Bounds on the magnetization of the t–J model on the dimerized zigzag ladder at n = 2/3

Spin-½ electrons move on an infinite one-dimensional lattice with sites A and B in each cell, and the operators c are projected so that no site is doubly occupied. Each cell's bonds, with the far end's cell offset in brackets, are of three types:
  α (strong): A–B, with t = −1, J = 0.5
  β (weak): B–A(1), with t = −0.7, J = 0.24
  γ (second neighbours): A–A(1), B–B(1), with t = 0.3, J = 0.04
Each site has four bonds.

  H = Σ_bonds [−t T_ij + J(S_i·S_j − (1/4) n_i n_j)],

with T_ij = Σ_σ (c†_iσ c_jσ + h.c.), n_i = n_i↑ + n_i↓ and S_i the spin at i. There are n = 2/3 electrons per site, or 4/3 per cell. Let m be twice the total Sᶻ per site, and e(m) the lowest energy per site at that m. How large can m be in a ground state, with and without a field term −b m?

Bounds are rounded outwards (lower ones down, upper ones up), the lines' intercepts down and trial values Φ up. Percentages come from the printed numbers, and the percentage of saturation is rounded up.

Lower bounds come from Anderson's argument. In a symmetry-averaged state equivalent terms have equal means, so one cell of H − μ Σ n_i − 2bSᶻ has the same mean as any cluster operator h with the same total coefficient for each type of term. That mean is at least the lowest level of h over all particle numbers. All sites are equivalent. The coefficients are optimized on the sites A0 B0 A1 B1 A2, and then on A0 B0 A1 B1 A2 B2 A3 B3 A4, in 8 s a point. Sites are named by position, so B1 is site B of cell 1. Upper bounds are from matrix-product states of bond dimension up to 56. The gap between the two is given relative to the energy 0.6112 that the lowest trial state gains over uncorrelated sites, filled at random. These have energy −0.0456.

At m = 1/6, with sites numbered from 1 as listed, the coefficients on five sites, at μ = 0.8 and b = 0.31, round to
  h = 0.45 T_12 + 0.55 T_34 + 0.46 T_23 + 0.24 T_45 − 0.21 T_13 − 0.28 T_24 − 0.11 T_35 + 0.17 S_1·S_2 + 0.33 S_3·S_4 + 0.08 S_2·S_3 + 0.16 S_4·S_5 − 0.02 S_1·S_3 + 0.13 S_2·S_4 − 0.03 S_3·S_5 − 0.145 n_1 n_2 + 0.02 n_3 n_4 − 0.03 n_2 n_3 − 0.03 n_4 n_5 − 0.03 n_1 n_3 − 0.03 n_2 n_4 + 0.04 n_3 n_5 − 0.16 n_1 − 0.34 n_2 − 0.59 n_3 − 0.35 n_4 − 0.16 n_5 − 0.07 Sᶻ_1 − 0.32 Sᶻ_2 − 0.46 Sᶻ_3 − 0.32 Sᶻ_4 − 0.07 Sᶻ_5.
With 0, 1, 2, … electrons the lowest levels are about 0.00, −1.64, −2.28, −2.541, −2.538, −2.38. The proved minimum gives e ≥ [−2.5413 + 0.8 × 4/3 + 0.31 × 1/3]/2 ≥ −0.6857. A separate certificate, not shown, has less rounded coefficients, and its own minimum over all particle numbers gives −0.6852.

At m = 5/9, the coefficients on five sites, at μ = 0.57 and b = 0.61, round to
  h = 0.34 T_12 + 0.66 T_34 + 0.55 T_23 + 0.15 T_45 − 0.2 T_13 − 0.28 T_24 − 0.12 T_35 + 0.08 S_1·S_2 + 0.42 S_3·S_4 + 0.03 S_2·S_3 + 0.21 S_4·S_5 − 0.12 S_1·S_3 + 0.05 S_2·S_4 + 0.15 S_3·S_5 − 0.005 n_1 n_2 − 0.12 n_3 n_4 − 0.01 n_2 n_3 − 0.05 n_4 n_5 + 0.04 n_1 n_3 − 0.03 n_2 n_4 − 0.03 n_3 n_5 − 0.2 n_1 − 0.32 n_2 − 0.44 n_3 − 0.23 n_4 + 0.05 n_5 − 0.15 Sᶻ_1 − 0.49 Sᶻ_2 − 0.83 Sᶻ_3 − 0.71 Sᶻ_4 − 0.26 Sᶻ_5.
The levels are about 0.00, −1.79, −2.33, −2.389, −2.391, −2.360. The proved minimum gives e ≥ [−2.3906 + 0.57 × 4/3 + 0.61 × 10/9]/2 ≥ −0.4765. A separate certificate with less rounded coefficients gives −0.4754.

The table's other lower bounds, including all those on 9 sites, come from separate certificates that are not shown. Unless stated otherwise, what follows uses the better lower bound in each row. Full polarization is m = 2/3. Each certificate holds at every m, as a line of slope b below e(m).
m | lower bound, 5 sites | lower bound, 9 sites | upper bound | gap | the better bound's line
0 | −0.7043 | −0.6765 | −0.6568 | 3.2% | −0.6765
1/6 | −0.6852 | −0.6516 | −0.6351 | 2.7% | −0.6931 + 0.249m
1/3 | −0.6101 | −0.5884 | −0.5794 | 1.5% | −0.7531 + 0.494m
4/9 | −0.5433 | −0.5284 | −0.5197 | 1.4% | −0.7809 + 0.568m
1/2 | −0.5094 | −0.4964 | −0.4881 | 1.4% | −0.7889 + 0.585m
5/9 | −0.4754 | −0.4633 | −0.4565 | 1.1% | −0.7972 + 0.601m
2/3 | −0.4069 | −0.3963 | −0.3923 | 0.65% | –
At full polarization any large enough b will do, so no line is listed.

Without a field, no line may lie above a trial energy at the ground state's m. Here the state with m = 0 reaches −0.6568, so m ≤ (−0.6568 + 0.6931)/0.249 ≤ 0.15. That is 23% of saturation at most. By convexity and spin reversal e(0) is the minimum, so full polarization costs at least −0.3963 + 0.6568 = 0.2605 and at most −0.3923 + 0.6765 = 0.2842 per site. To beat the state with m = 4/9, saturation needs b ≥ (−0.3963 + 0.5197)/(2/9) ≥ 0.555.

In a field, m minimizes e − bm. A line a + sm and a trial value Φ of e − bm then require a + (s − b)m ≤ Φ.
  At b = 0.1 the state with m = 0 reaches −0.6568, so m ≤ (−0.6568 + 0.6931)/(0.249 − 0.1) ≤ 0.25.
  At b = 0.2 the state with m = 1/6 reaches −0.6684, so m ≤ (−0.6684 + 0.7531)/(0.494 − 0.2) ≤ 0.29.
  At b = 0.4 the state with m = 1/3 reaches −0.7127, so m ≥ (−0.7127 + 0.6931)/(0.249 − 0.4) ≥ 0.12 and m ≤ (−0.7127 + 0.7809)/(0.568 − 0.4) ≤ 0.41.
  At b = 0.5 the state with m = 1/3 reaches −0.7460, so m ≥ (−0.7460 + 0.6931)/(0.249 − 0.5) ≥ 0.21 and m ≤ (−0.7460 + 0.7889)/(0.585 − 0.5) ≤ 0.51.

Convexity also brackets the field that holds a given m between chords:
  m = 1/6: b ≥ (−0.6516 + 0.6568)/(1/6) ≥ 0.03 and b ≤ (−0.5794 + 0.6516)/(1/6) ≤ 0.44
  m = 1/3: b ≥ (−0.5884 + 0.6351)/(1/6) ≥ 0.28 and b ≤ (−0.3923 + 0.5884)/(1/3) ≤ 0.59
  m = 4/9: b ≥ (−0.5284 + 0.5794)/(1/9) ≥ 0.45 and b ≤ (−0.3923 + 0.5284)/(2/9) ≤ 0.62
  m = 1/2: b ≥ (−0.4964 + 0.5794)/(1/6) ≥ 0.49 and b ≤ (−0.3923 + 0.4964)/(1/6) ≤ 0.63
  m = 5/9: b ≥ (−0.4633 + 0.5794)/(2/9) ≥ 0.52 and b ≤ (−0.3923 + 0.4633)/(1/9) ≤ 0.64